A quantum dot of eleven unit cubes in two layers

Layer 1:
· A B
C D ·
E F ·

Layer 2:
· G ·
H I ·
J K ·

Layers are stacked along z, with x to the right and y up the page. Bound the lowest eigenvalue λ of the continuum −∇² in the union of A to K, with ψ = 0 on its surface. Where is the coarse lower bound's slack?

Bounds are rounded outwards (lower ones down, upper ones up). Gaps come from the printed bounds.

Enlarging the dot lowers λ, so the enclosing 3×3×2 box gives λ ≥ π²(1/9 + 1/9 + 1/4) ≥ 4.660. The ball of the same volume 11, with a radius just under 1.3797, lies lower too (Faber–Krahn), so λ ≥ π²/1.3797² ≥ 5.184. Along a wall-to-wall chord of length ℓ, the kinetic energy is at least π²/ℓ² per unit probability. Summed over the axis-parallel chords through a point, 1/ℓ² is 1/9 + 1/4 + 1/4 = 11/18 in A, D, F, I and K; 1/4 + 1/4 + 1/4 = 3/4 in C, E, H and J; 1/9 + 1/4 + 1 = 49/36 in G; 1/4 + 1 + 1 = 9/4 in B. So λ ≥ 11π²/18 ≥ 6.031.

A plane section, which costs at least its own lowest level (certified separately), can replace two of the chords. Each cube then pays for its section and for the chord normal to it.

normal | sections and their lower bounds | a cheapest cube | λ ≥
x | ADFGIK 3.56; CEHJ 4.93; B 19.73 | A: 3.56 + π²/4 | 6.02
y | CDHI, EFJK 4.93; ABG 9.58 | D: 4.93 + π²/9 | 6.02
z | ABCDEF 4.66; GHIJK 4.69 | A: 4.66 + π²/4 | 7.12

The inscribed 2×2×2 box CDEFHIJK gives λ ≤ 3π²/4 ≤ 7.403. A better trial state mixes the normalized ground states of two boxes, each extended by zero: u₁ on CDEFHIJK (2×2×2, level 7.403) and u₂ on ADFGIK (1×3×2, level 13.44). Where they overlap, (∫uᵢuⱼ, ∫∇uᵢ·∇uⱼ) is (0.486, 2.94) for u₁u₂. These are rounded to the safe side, and ψ = 10u₁ + u₂ has ∫ψ² ≥ 110.72 and ∫|∇ψ|² ≤ 812.54, so λ ≤ 7.339.

Hersch's method gives each shared face its own number p, and adds p∫ψ² over that face to the energy on one side and −p∫ψ² on the other, which changes nothing in total. Each cube then separates into intervals with these Robin coefficients at their ends (∞ at walls), and λ is at least the lowest cube's level. The table gives each interval's two coefficients and its ground state, with rounded constants and coordinates measured within the cube, and adds up the exact levels, each rounded down.

cube | x ends: ground state | y | z | level ≥
A | (∞, 3.57): sin(2.53x) | (−1.76, ∞): sinh(1.63(1−y)) | (∞, 0.44): sin(1.81z) | 6.37 − 2.66 + 3.27 = 6.98
B | (−3.57, ∞): sinh(3.56(1−x)) | (∞, ∞): sin(πy) | (∞, ∞): sin(πz) | −12.71 + 9.86 + 9.86 = 7.01
C | (∞, −0.38): sin(1.28x) | (0.21, ∞): sin(1.69(1−y)) | (∞, 0.01): sin(1.58z) | 1.64 + 2.87 + 2.48 = 6.99
D | (0.38, ∞): sin(1.78(1−x)) | (0.16, 1.76): sin(1.14(1−y) + 0.57) | (∞, 0.03): sin(1.59z) | 3.17 + 1.29 + 2.52 = 6.98
E | (∞, 0.02): sin(1.58x) | (∞, −0.21): sin(1.42y) | (∞, 0): sin(πz/2) | 2.50 + 2.02 + 2.46 = 6.98
F | (−0.02, ∞): sin(1.56(1−x)) | (∞, −0.16): sin(1.46y) | (∞, −0.01): sin(1.56z) | 2.42 + 2.13 + 2.44 = 6.99
G | (∞, ∞): sin(πx) | (−2.15, ∞): sinh(2.08(1−y)) | (−0.44, ∞): sin(1.23(1−z)) | 9.86 − 4.35 + 1.50 = 7.01
H | (∞, −0.36): sin(1.30x) | (0.21, ∞): sin(1.69(1−y)) | (−0.01, ∞): sin(1.56(1−z)) | 1.69 + 2.87 + 2.44 = 7.00
I | (0.36, ∞): sin(1.77(1−x)) | (0.18, 2.15): sin(1.21(1−y) + 0.51) | (−0.03, ∞): sin(1.55(1−z)) | 3.13 + 1.45 + 2.40 = 6.98
J | (∞, 0.02): sin(1.58x) | (∞, −0.21): sin(1.42y) | (0, ∞): cos(πz/2) | 2.50 + 2.02 + 2.46 = 6.98
K | (−0.02, ∞): sin(1.56(1−x)) | (∞, −0.18): sin(1.45y) | (0.01, ∞): sin(1.58(1−z)) | 2.42 + 2.09 + 2.48 = 6.99

Hence λ ≥ 6.98, set by A, D, E, I and J, which falls short of the planes' 7.12. Subdividing tightens this. Each row below uses the optimal p on its grid for the lower bound, and Rayleigh–Ritz with piecewise triquadratic functions for the upper one. Graded parts grow as 1:3:5 from both ends.

parts per side | numbers p | functions | lower | upper | gap/upper | time
1 | 16 | 35 | 7.00 | 7.25 | 3.4% | 10 ms
2 equal | 196 | 463 | 7.07 | 7.18 | 1.5% | 40 ms
4 equal | 1840 | 4607 | 7.121 | 7.169 | 0.67% | 0.4 s
4 graded | 1840 | 4607 | 7.133 | 7.166 | 0.46% | 0.4 s
6 graded | 6516 | 16655 | 7.147 | 7.164 | 0.24% | 3.2 s

With undivided cubes, the best p makes all 11 levels equal, and their Lagrange multipliers act as probabilities. On the best trial state the 11 inequalities have a total slack of 7.164 − 7.00 ≈ 0.16. The shares, uncertified, are:

cube | multiplier | trial probability | slack
D | 16.6% | 15.1% | 40.1%
I | 16.1% | 15.1% | 33.4%
C | 12.1% | 12.2% | 4.6%
H | 12.0% | 12.1% | 4.3%
F, K (each) | 10.0% | 11.3% | 0.2%
E, J (each) | 10.2% | 10.9% | 0.6%
A | 1.6% | 0.6% | 11.6%
G | 1.1% | 0.5% | 3.9%
B | 0.1% | <0.1% | 0.5%